A donor off centre in a square quantum well in a magnetic field

An electron between hard walls at z = 0 and 1 has H = ½(p + A)² − 1/r, with r measured from z = 0.25 on the axis, and A = 0.25(−y, x), in effective atomic units. In the continuum, enclose E, the lowest level with L_z = −1, measured from ½π² + 0.25.

Bounds are rounded outwards (lower ones down, upper ones up), with the costs Δ rounded down, and θ and the lowest K up. Percentages come from the printed bounds, and the one after “at most” is rounded up.

With ρ the distance in the plane, 1/r ≤ 1/ρ, and dropping the diamagnetic term gives the two-dimensional level n = 3/2, E ≥ −2/9 − 0.5, the last term being B(L_z − 1)/2.

Subband n is sin(nπz). The next six subbands, 2, 3, 4, 5, 6 and 7, cost 3, 8, 15, 24, 35 and 48 times ½π² more than the lowest, or at least Δ = 14.8, 39.4, 74, 118, 172 and 236. Hydrogen's ground state and the diamagnetic inequality give ⟨1/r⟩ ≤ √(2⟨K⟩) for the whole kinetic energy K. The ratio of that bound to K's excess over the threshold falls as K grows. So in the higher subbands it is greatest at their lowest K, about 20, where it's √40/14.8 ≤ θ = 0.43. So 0.57Δ is left after the attraction. Let V(ρ) be the elements of 1/r from the lowest subband, with V₁ the diagonal one. Keeping that subband alone, the planar well of depth V₁ bounds E from above. Completing a square with each higher subband's remaining cost gives the deeper well W = V₁ + ΣV²/(0.57Δ), which bounds it from below. The table shows three of the V. Its W sums five, unrounded, and charges the rest of the variance to the sixth Δ.
ρ | 1/ρ | V₁ | V to 2 | V to 3 | V to 4 | variance of 1/r | W | 1.29/ρ − 0.269 + 0.03125ρ²
0.04 | 25.0 | 6.39 | 4.5 | 1.7 | −0.65 | 33 | 9.07 | 32.0
0.07 | 14.3 | 5.28 | 3.1 | 0.85 | −0.53 | 13 | 6.50 | 18.2
0.1 | 10.0 | 4.58 | 2.3 | 0.45 | −0.42 | 6.3 | 5.23 | 12.6
0.2 | 5.00 | 3.26 | 1.0 | 0.0012 | −0.18 | 1.2 | 3.39 | 6.18
0.3 | 3.33 | 2.54 | 0.56 | −0.066 | −0.074 | 0.32 | 2.57 | 4.03
0.6 | 1.67 | 1.50 | 0.14 | −0.039 | −0.0048 | 0.020 | 1.51 | 1.89
1 | 1.00 | 0.958 | 0.038 | −0.014 | 9.1e-4 | 0.0016 | 0.958 | 1.05
2 | 0.500 | 0.494 | 0.0054 | −0.0022 | 3.4e-4 | 3.4e-5 | 0.494 | 0.501
3 | 0.333 | 0.332 | 0.0016 | −6.8e-4 | 1.2e-4 | 3.1e-6 | 0.332 | 0.442
5 | 0.200 | 0.200 | 3.6e-4 | −1.5e-4 | 2.8e-5 | 1.5e-7 | 0.200 | 0.770
The last column is proved to exceed W, so E ≥ −0.5 + 0.269 − 1.29²/(2·1.5²) ≥ −0.601. The mean squared separation along z is 1·(7/48 − 0.5/π²) ≈ 0.0952, so far out V₁ ≈ 1/ρ − 0.0476/ρ³.

Fine staircases put V₁'s level between −0.504847 and −0.504737, so E ≤ −0.504737. All the V² add up to the variance of 1/r in the lowest subband, so W's sum can stop after a few terms, with the remainder charged to the next Δ:
terms | next Δ | lower | gap/binding | seconds
0 | 14.8 | −0.505237 | 0.099% | 0.4
1 | 39.4 | −0.505217 | 0.095% | 0.5
2 | 74 | −0.505214 | 0.095% | 0.5
3 | 118 | −0.505213 | 0.094% | 0.4
5 | 236 | −0.505213 | 0.094% | 0.5
So one subband misses at most 0.095% of the binding energy, which is taken at the upper bound. The staircases' own error is 23% of the last gap.

The one-subband state has ⟨ρ⟩ ≈ 2.04 and ⟨V₁⟩ ≈ 0.586, and ⟨V²⟩/Δ is 0.0030/14.8 ≈ 2.0e-4 for 2, 1.3e-4/39.4 ≈ 3.3e-6 for 3, 4.7e-5/74 ≈ 6.4e-7 for 4, 5.6e-5/118 ≈ 4.7e-7 for 5 and 2.1e-5/172 ≈ 1.2e-7 for 6 (uncertified).

Moving the donor (at the centre only odd n couple):
its z | θ | lower | upper | gap/binding
0.5 | 0.24 | −0.517745 | −0.517573 | 0.033%
0.375 | 0.43 | −0.514452 | −0.514130 | 0.063%
0.25 | 0.43 | −0.505213 | −0.504737 | 0.094%
0.125 | 0.43 | −0.491951 | −0.491486 | 0.095%
0 | 0.43 | −0.476747 | −0.476360 | 0.081%
−0.25 | 0.43 | −0.445203 | −0.444933 | 0.061%